Lower bounds from spin-reflection positivity for a complete bipartite graph of 2 and 7 sites in the attractive Hubbard model

The nine sites have one orbital each, and the 14 bonds are 2–3, 1–3, 1–4, 1–5, 1–6, 1–7, 1–8, 1–9, 2–4, 2–5, 2–6, 2–7, 2–8 and 2–9. The Hamiltonian is H = −t Σ hᵢⱼ + U Σ nᵢ↑nᵢ↓, where hᵢⱼ = Σσ (c†ᵢσ cⱼσ + h.c.) hops along a bond. Here t = 1 and U = −1, so energies are in units of t.

E(N) is the lowest energy of this finite lattice model with N electrons. We certify E(6) and its even neighbours.

Bounds are rounded outwards (lower ones down, upper ones up), unless marked ≈. Differences and percentages come from the printed numbers.

Every multiplet of 6 electrons has a state with three of each spin. Its amplitudes form an 84×84 matrix W, indexed by the up and down occupations a and b. H acts as L(W) = TW + WT + D∘W, where T is the one-body operator for three spinless fermions, ∘ multiplies entries and D(a, b) = −a·b. So D is minus a Gram matrix.

Replacing a Hermitian W by |W| can't raise that term and changes no other, so some lowest state has W₀ ⪰ 0 (Lieb). If W ≻ 0 and L(W) ⪰ eW, then E(6) tr(W₀W) = tr(W₀L(W)) ≥ e tr(W₀W). This matrix form of Barta's bound needs only 84×84 factorizations for 7,056 amplitudes. The one-electron levels are ±3.742 and 0 (seven times). W = 1 has L(W) = 2T − 3, so the lowest three give e ≈ 2×(−3.742) − 3 = −10.484. The best determinant found gives −9.56816 and a converged Lanczos vector −9.69226. Errors below are measured from the latter, as shares of the correlation energy between the two, 0.12410.

The matrix exp(−βT) is a number-projected BCS state, and multiplying its entries by exp(−gD), a Gutzwiller factor, keeps it positive. With tr W² = 1 and δ = 10⁻⁷ added to the diagonal, the largest e and the Rayleigh quotient bracket E(6) (a dash is below −100):

β | g = 0 | g = 0.05 | g = 0.1 | g = 0.2 | g = 0.3
0.3 | [−9.90, −8.6] | [−9.91, −8.5] | [−9.93, −8.3] | [−9.97, −8.1] | [−10.01, −7.7]
0.5 | [−10.12, −9.51] | [−9.83, −9.45] | [−9.80, −9.38] | [−9.86, −9.21] | [−9.93, −8.98]
0.7 | [−35, −9.666] | [−10.40, −9.654] | [−9.754, −9.628] | [−9.82, −9.53] | [−9.92, −9.38]
1.5 | [–, −9.648] | [−20, −9.673] | [−11.8, −9.6850] | [−9.80, −9.664] | [−9.95, −9.58]
3 | [–, −9.644] | [−23, −9.671] | [−12.6, −9.6840] | [−9.80, −9.667] | [−9.95, −9.595]
10 | [–, −9.644] | [−23, −9.671] | [−12.6, −9.6840] | [−9.80, −9.667] | [−9.95, −9.595]

The best lower bound here, at β = 0.7 and g = 0.1, errs by 50%, and the best upper bound, at β = 1.5 and g = 0.1, by 5.9%. The latter state's own lower bound is worse than that of W = 1. Lanczos vectors grown from W = 1 needn't be positive, so δ is tuned for their lower bounds.

steps | least eigenvalue of W | δ | E(6) ≥ | error | E(6) ≤ | error
4 | 0.003 | 0.003 | −9.716 | 19% | −9.6866 | 4.6%

After 7 Lanczos steps, W's eigenvalues begin 0.344, 0.344, 0.344, 0.344 and 0.344. With δ = 10⁻⁷ it proves −9.69228 ≤ E(6) ≤ −9.69226, in <0.01 s. Other sectors go the same way.

N | size of W | free electrons | E(N) ≥ | E(N) ≤ | E(N) − E(N − 2)
2 | 9 | −7.484 | −7.6618 | −7.6617 | –
4 | 36 | −7.484 | −8.6923 | −8.6922 | [−1.0306, −1.0304]
6 | 84 | −7.484 | −9.6923 | −9.6922 | [−1.0001, −0.9999]
8 | 126 | −7.484 | −10.6923 | −10.6922 | [−1.0001, −0.9999]
10 | 126 | −7.484 | −11.6923 | −11.6922 | [−1.0001, −0.9999]

So at N = 6 the next pair costs −0.0002 to 0.0002 more than the last, against 0.000 for free electrons.